19 + 10 unequal charges on the sphere S² with the Riesz repulsion 1/r²

29 classical particles lie on the unit sphere in ℝ³: 19 of kind A with charge q = 1 and 10 of kind B with charge q = 2. A pair at chord distance r has the energy qq′ times 1/r². Enclose the lowest total energy E₀.

Bounds are rounded outwards (lower ones down, upper ones up). Unless stated otherwise, gaps come from the printed bounds, and shares of the gap are rounded so that they add up.

With t = x·y = 1 − r²/2, two unit charges have f(t) = 1/(2 − 2t). The zonal polynomials of S² are P₁ = t, P₂ = (3t² − 1)/2, P₃ = (5t³ − 3t)/2, P₄ = (35t⁴ − 30t² + 3)/8, … By the addition theorem, Σ_ij z_i z_j P_k(t_ij) ≥ 0 for any weights z.

First take z = q. Then any h = Σ c_k P_k ≤ f with c₁, c₂, … ≥ 0 gives E₀ ≥ [1521c₀ − 59h(1)]/2, as Σq = 39 and Σq² = 59. That is the Delsarte–Yudin problem for M = 1521/59 ≈ 25.78 equal particles. If their low multipoles vanished, a particle's partners would have Σ t^j = M⟨t^j⟩ − 1, with the uniform average ⟨t^j⟩, that is −1, 7.5932, −1, 4.1559, −1, 2.6828, … The best h of degree m touches f at the nodes t of their Gauss or Radau rule, with weights w, and proves 29.5 Σ w f. The table skips some m, and uses the unrounded t and w.
m | t (w) | f(t) | lower bound
1 | −0.040 (24.78) | 0.4806 | 351
2 | −1 (6.16), 0.277 (18.62) | 0.2500, 0.6918 | 425
3 | −0.598 (12.27), 0.506 (12.51) | 0.3129, 1.013 | 487.0
4 | −1 (2.7), −0.329 (12.5), 0.608 (9.57) | 0.2500, 0.3762, 1.275 | 518.6
5 | −0.790 (6.67), −0.067 (10.76), 0.678 (7.35) | 0.2793, 0.4687, 1.554 | 540.7
8 | −1 (0.45), −0.841 (3.86), −0.405 (7.08), 0.192 (7.81), 0.729 (5.58) | 0.2500, 0.2716, 0.3559, 0.6188, 1.844 | 554.66

A single h touches f at the same t for all pairs, whatever their charges. Instead give pairs of the kinds a and b their own h_ab = c_ab + Σ G_k[a, b] P_k ≤ f. If the matrices G_k are positive semidefinite, each multipole term T_k = ½ Σ_ij q_i q_j G_k[a_i, a_j] P_k(t_ij) is nonnegative, and E is a constant plus Σ_pairs qq′(f − h_ab) + Σ T_k. A certificate of degree 4, checked in interval arithmetic, is
h_AA = 0.8304 + 1.196 P₁ + 0.973 P₂ + 0.646 P₃ + 0.288 P₄
h_AB = 0.8195 + 1.12 P₁ + 0.87 P₂ + 0.53 P₃ + 0.21 P₄
h_BB = 0.8029 + 1.049 P₁ + 0.778 P₂ + 0.436 P₃ + 0.154 P₄
The G_k pass an exact positivity test, with determinants 0.00020, 9.4×10⁻⁵, 0.00076, 0.00025. The constant is qq′c_ab for each pair, less ½q² Σ_k G_k[a, a] for each particle:
E₀ ≥ 171 × 0.8304 + 380 × 0.8195 + 180 × 0.8029 − 9.5 × 3.103 − 20 × 2.417 = 520.1119.

Semidefinite programs give the best certificates. The middle columns are the dual optimum's nearest shell with at least 0.05 partners, as t (partners), and are uncertified.
degree | A around A | A around B | B around B | lower bound | seconds
1 | −0.014 (18) | −0.04 (19) | −0.067 (9) | 351 | 0.08
2 | 0.314 (12.94) | 0.278 (14.87) | 0.24 (6.45) | 425 | 0.1
4 | 0.657 (7.7) | 0.607 (6.43) | 0.553 (4.11) | 520.4 | 0.2
6 | 0.773 (4.61) | 0.711 (4.35) | 0.638 (2.85) | 554.85 | 0.2
9 | 0.807 (2.44) | 0.738 (5.42) | 0.646 (1.21) | 562.43 | 0.3
15 | 0.804 (2.34) | 0.743 (5.43) | 0.663 (0.91) | 562.92 | 0.6
24 | 0.804 (2.34) | 0.743 (5.42) | 0.662 (0.92) | 562.93 | 0.9

The best of 800 numerical descents (point group C1) has its nearest pairs in these ranges (up to four in a row).
pairs | t (partners) | energy of all such pairs
A around A | 0.84 to 0.69 (3.37), 0.62 to 0.29 (4), 0.21 to 0.07 (1.58), −0.001 to −1 (9.05) | 153.64
A around B | 0.77 to 0.69 (3.6), 0.62 (0.1), 0.41 to −0.97 (15.3) | 282.34
B around B | 0.69 to 0.66 (2.4), 0.25 to 0.09 (2.2), −0.11 to −0.12 (0.6), −0.42 to −0.5 (1.8) | 128.21
So 562.93 ≤ E₀ ≤ 564.19. Relative to the upper bound, the gap is 1.7% with a single h of degree 8, and with matrices 38% at degree 1, 25% at 2, 7.8% at 4, 1.7% at 6, 0.31% at 9, 0.23% at 15 and 0.22% at 24.

From unrounded values, the last gap comes from f − h on AA pairs (25%), f − h on AB pairs (13%), T₂ (11%), T₁ (9%) and other terms, each no larger (42% in all). In the degree-24 certificate, the top eigenvectors of G₁, G₂, …, times the charges, weight a B 1.77, 1.66, 1.52, 1.35, 1.15, 0.91, 0.6, 0.15 times as much as an A, against the charge ratio 2.